9 repelling beads joined by 13 springs

Classical beads a to i move in three dimensions. Each of the springs ab, ad, af, bc, bg, bi, cd, ce, ef, eh, fg, fi, gh has the energy r²/2, and each of the 36 pairs of beads adds 1/r³, r being their distance. Springs can cross. Enclose the lowest energy E₀.

Bounds are rounded outwards (lower ones down, upper ones up), the best c down, and energies in other dimensions up. Unless stated otherwise, gaps come from the printed bounds, and shares of the gap are rounded so that they add up.

For any w > 0, 1/r³ ≥ m(w) − wr²/2 with m = (5/2)(w/3)^(3/5), and equality at w = 3/r⁵. Giving each pair a weight w leaves Σ m(w) plus a quadratic form in the positions, with the matrix Ω = L − L(w), where L is the springs' graph Laplacian and L(w) that of the weights. So Ω ⪰ 0 proves E₀ ≥ Σ m(w).

Equal weights. The degrees are 3, 4, 3, 2, 3, 4, 3, 2, 2, and det(λ − L) = λ(λ − 3)²(λ³ − 10λ² + 27λ − 21)(λ³ − 10λ² + 29λ − 21). Its lowest nonzero root, 1.0878, must cover the eigenvalue 9w of L(w), so w = 0.1208 (rounded down) and E₀ ≥ 13.09.

Paths. There are 13, 18, 5 pairs at graph distances D = 1, 2, 3. Try w = c/D⁵. By Cauchy–Schwarz a pair's r² is at most D times the sum of r² along a shortest path, so it loads each spring there by c/D⁴, shared equally among such paths. The loads, divided by c, are
ce: 1 + 4/16 + 1/81 = 1.2623
bc ef: 1 + 4/16 + (2/3)/81 = 1.2582
af bg: 1 + (10/3)/16 + (4/3)/81 = 1.2248
ab bi fg fi: 1 + (7/3)/16 + 1/81 = 1.1582
cd eh: 1 + 2/16 + (5/3)/81 = 1.1456
ad gh: 1 + 2/16 + (4/3)/81 = 1.1415
Loads up to 1 keep Ω ⪰ 0, so c ≈ 0.7922. The unrounded c gives m ≈ 1.1245, 0.1406, 0.0416 and E₀ ≥ 17.35. Testing Ω directly allows c = 0.8777, for 18.45.

Free weights. E is convex in the Gram matrix of the beads, so its minimum in 8 dimensions is easy to find, and its unrounded distances give the best w, here rounded down.
pairs | D | r | w | m | r in 3D
ab fg | 1 | 1.344 | 0.684 | 1.02968 | 1.35
ad gh | 1 | 1.318 | 0.753 | 1.09080 | 1.31
af bg | 1 | 1.377 | 0.606 | 0.95753 | 1.38
bc ef | 1 | 1.391 | 0.575 | 0.92783 | 1.40
bi fi | 1 | 1.343 | 0.687 | 1.03238 | 1.35
cd eh | 1 | 1.320 | 0.749 | 1.08732 | 1.31
ce | 1 | 1.371 | 0.619 | 0.96980 | 1.37
ac eg | 2 | 1.709 | 0.206 | 0.50117 | 1.65
ae cg | 2 | 2.097 | 0.074 | 0.27115 | 2.01
ag | 2 | 2.065 | 0.0799 | 0.28392 | 2.29
ai gi | 2 | 1.812 | 0.153 | 0.41926 | 1.68
bd fh | 2 | 1.936 | 0.11 | 0.34396 | 1.98
be cf | 2 | 1.927 | 0.112 | 0.34769 | 1.95
bf | 2 | 1.494 | 0.402 | 0.74852 | 1.48
bh df | 2 | 2.330 | 0.0437 | 0.19768 | 2.39
ch de | 2 | 2.273 | 0.0494 | 0.21277 | 2.25
ci ei | 2 | 2.340 | 0.0427 | 0.19495 | 2.59
ah dg | 3 | 2.853 | 0.0158 | 0.10736 | 3.00
dh | 3 | 3.269 | 0.00803 | 0.07153 | 3.39
di hi | 3 | 2.764 | 0.0185 | 0.11802 | 2.87
Ω has the diagonal 0.428, 0.78, 0.573, 0.253, 0.573, 0.78, 0.428, 0.253, 0.198, and exact elimination finds only the positive pivots 0.428, 0.547, 0.338, 0.02, 0.02, 0.007, 0.007, 0.001. So E₀ ≥ 19.752. Weights of 14 digits (<0.01 s) give 19.766, and with the best of 150 descents in 3D,
19.766 ≤ E₀ ≤ 19.824.

Relative to the upper bound, the gap is 34% with equal weights, 12% with paths, 6.9% with the best c and 0.29% with free weights. The relaxed optimum spans 4 dimensions (numerically), with Σx² = 7.95, 4.97, 1.58, 1.13 along its principal axes. The trial has Σx² = 8.69, 5.91, 1.72. Of the gap, from unrounded values, 14.8% is the quadratic form Ω, and the tangents lose 85.2%, led by the rows of ai (25.3%), ci (20.4%) and ag (15.1%). The best energies found in 1D (39.205) and in 2D (21.638) obey the same bound.